³⁰Si in the d5/2–s1/2–d3/2 shell model with a surface delta force, spin 0

³⁰Si is modelled as six protons and eight neutrons outside an inert ¹⁶O core, in the finite basis of the orbits 0d5/2, 1s1/2 and 0d3/2 at ε = 0, 0.9 and 5.1 MeV. They interact only through the surface delta force −4πA δ(Ω₁₂), with all radial integrals set to 1 and A = 1 MeV. Bound E, the lowest of the 1,968 levels with spin I = 0.

Bounds are rounded outwards (lower ones down, upper ones up). Gaps come from the printed numbers, and each set of other percentages is rounded to sum to 100%, counting any unlisted rest.

Diagonal elements of the interaction V, in MeV:
d5/2–d5/2, J = 0…5: −3.00, −1.63, −0.69, −0.91, −0.29, −1.43
d5/2–s1/2, J = 2, 3: −0.80, −2.00 (T = 0) and −1.20, 0 (T = 1)
d5/2–d3/2, J = 1…4: −3.60, −1.43, −0.74, −1.43 (T = 0) and 0, −0.34, 0, −1.14 (T = 1)
s1/2–s1/2, J = 0, 1: −1.00, −1.00
s1/2–d3/2, J = 1, 2: −2.00, −1.20 (T = 0) and 0, −0.80 (T = 1)
d3/2–d3/2, J = 0…3: −2.00, −1.20, −0.40, −1.20
Between J = 0 pairs in d5/2, s1/2, d3/2, V ≈ [−3.00, −1.73, −2.45; −1.73, −1.00, −1.41; −2.45, −1.41, −2.00].

Average over all determinants of protons (d5/2)⁶, neutrons (d5/2)⁶ (s1/2)². Pair counts times means of the unrounded V, isospin 0 then 1, are 21·(−1.2857) + 45·(−0.6000) for d5/2–d5/2, 6·(−1.5000) + 18·(−0.5000) for d5/2–s1/2 and 1·(−1.0000) for s1/2–s1/2. With Σε = 1.8, this centroid, taken without regard to spin, is −71.20.

H is the sum over 91 pairs of V + (ε₁ + ε₂)/13, whose lowest eigenvalues, with their (J, T), are at least −5.736 (0, 1), −5.723 (1, 0), −3.329 (3, 0) and −3.186 (2, 1). So E ≥ 91·(−5.736) ≥ −521.98. By Yang's bound one pair state holds at most 14·12/(2·24) = 7/2 pairs, so filling the multiplets gives E ≥ (21/2)·(−5.736) + (21/2)·(−5.723) + (49/2)·(−3.329) + (91/2)·(−3.186) ≥ −346.85.

Minimizing ⟨H⟩ over two-body density matrices that obey necessary conditions gives a lower bound. Coupled to good angular momentum, the matrix has 63 entries, with ⟨I²⟩ = 0 and ⟨T²⟩ ≥ 2. D, Q and G require ⟨O†O⟩ ≥ 0 for O = aa, a†a† and a†a, and T1 and T2 require ⟨O†O + OO†⟩ ≥ 0 for a†a†a† and a†a†a, in blocks labelled by the rank and isospin of O. Where a row's optimum clearly violates a block not yet imposed, one is named. The last row gives up isospin averaging, to fix exactly Z = 6 valence protons.
conditions | blocks, largest size | E ≥ | gap | violated eigenvalue | time
D | 10, 5 | −346.83 | 2616% | G(1, 0): −11 | 20 ms
DQ | 20, 5 | −196.03 | 1130% | G(1, 0): −3.8 | 30 ms
DG | 22, 8 | −92.15 | 106% | Q(3, 0): −0.18 | 60 ms
DQG | 32, 8 | −90.53 | 90% | T2(3/2, 1/2): −0.17 | 0.1 s
+T1 | 45, 22 | −89.97 | 85% | T2(3/2, 1/2): −0.13 | 0.3 s
+T2 | 60, 66 | −84.09 | 27% | – | 1 s
+sharp Z | 64, 130 | −83.01 | 16% | – | 18 s
From above, diagonalization (51,630 states, 9 s) gives −81.35. So −83.01 ≤ E ≤ −81.35 MeV, with the lower bound from the +sharp Z row, whose own certificate isn't printed. Gaps to that upper bound are shares of 10.15 MeV, the trial state's gain below the centroid.

In the trial state, the DQG certificate's squares make up its gap of 9.18 MeV (G 88%, Q 12%). Of its 12 G blocks, these matter most. Listed, from unrounded values, are the lowest eigenvalue at the DQ optimum, the MeV lost if the block is dropped, its squares' value in the trial state, and the main transitions in its leading square (where that is well determined).
block | eigenvalue | loss | value | transitions
(1, 0) | −3.84 | 13 | 0.38 | –
(1, 1) | −1.66 | 7.3 | 2.38 | 46% d3/2→d5/2, 24% d5/2→d5/2, 13% d5/2→d3/2
(2, 1) | −0.85 | 6.9 | 1.71 | 30% d3/2→s1/2, 28% s1/2→d5/2, 23% d3/2→d5/2
(3, 0) | −3.08 | 4.7 | 1.02 | 32% s1/2→d5/2, 26% d5/2→s1/2, 20% d3/2→d5/2
(2, 0) | −3.44 | 2.4 | 0.70 | 35% d3/2→d5/2, 26% d3/2→s1/2, 17% s1/2→d3/2
(3, 1) | −0.76 | 1.3 | 1.73 | 30% s1/2→d5/2, 26% d5/2→d5/2, 23% d5/2→s1/2
(4, 0) | −1.62 | 0.079 | 0.11 | 71% d3/2→d5/2, 29% d5/2→d3/2

The orbits' occupations (uncertified), and the number of pairs in the fullest J = 0 isotriplet:
optimum | d5/2 | s1/2 | d3/2 | pairs
DQ | 7.16 | 2.08 | 4.75 | 30.07
DQG | 8.17 | 2.52 | 3.31 | 3.44
+T1 | 8.29 | 2.60 | 3.12 | 3.57
+T2 | 9.16 | 2.65 | 2.19 | 2.85
diagonalization | 9.34 | 2.72 | 1.94 | 3.16

With ⟨H⟩ ≤ −81.35 added, the last rung proves that the lowest state has, on average, 8.05 to 10.55 nucleons in d5/2, 1.66 to 3.53 in s1/2 and 0.92 to 3.30 in d3/2. So d5/2 holds at least 1.45 fewer than the 12 of simple filling.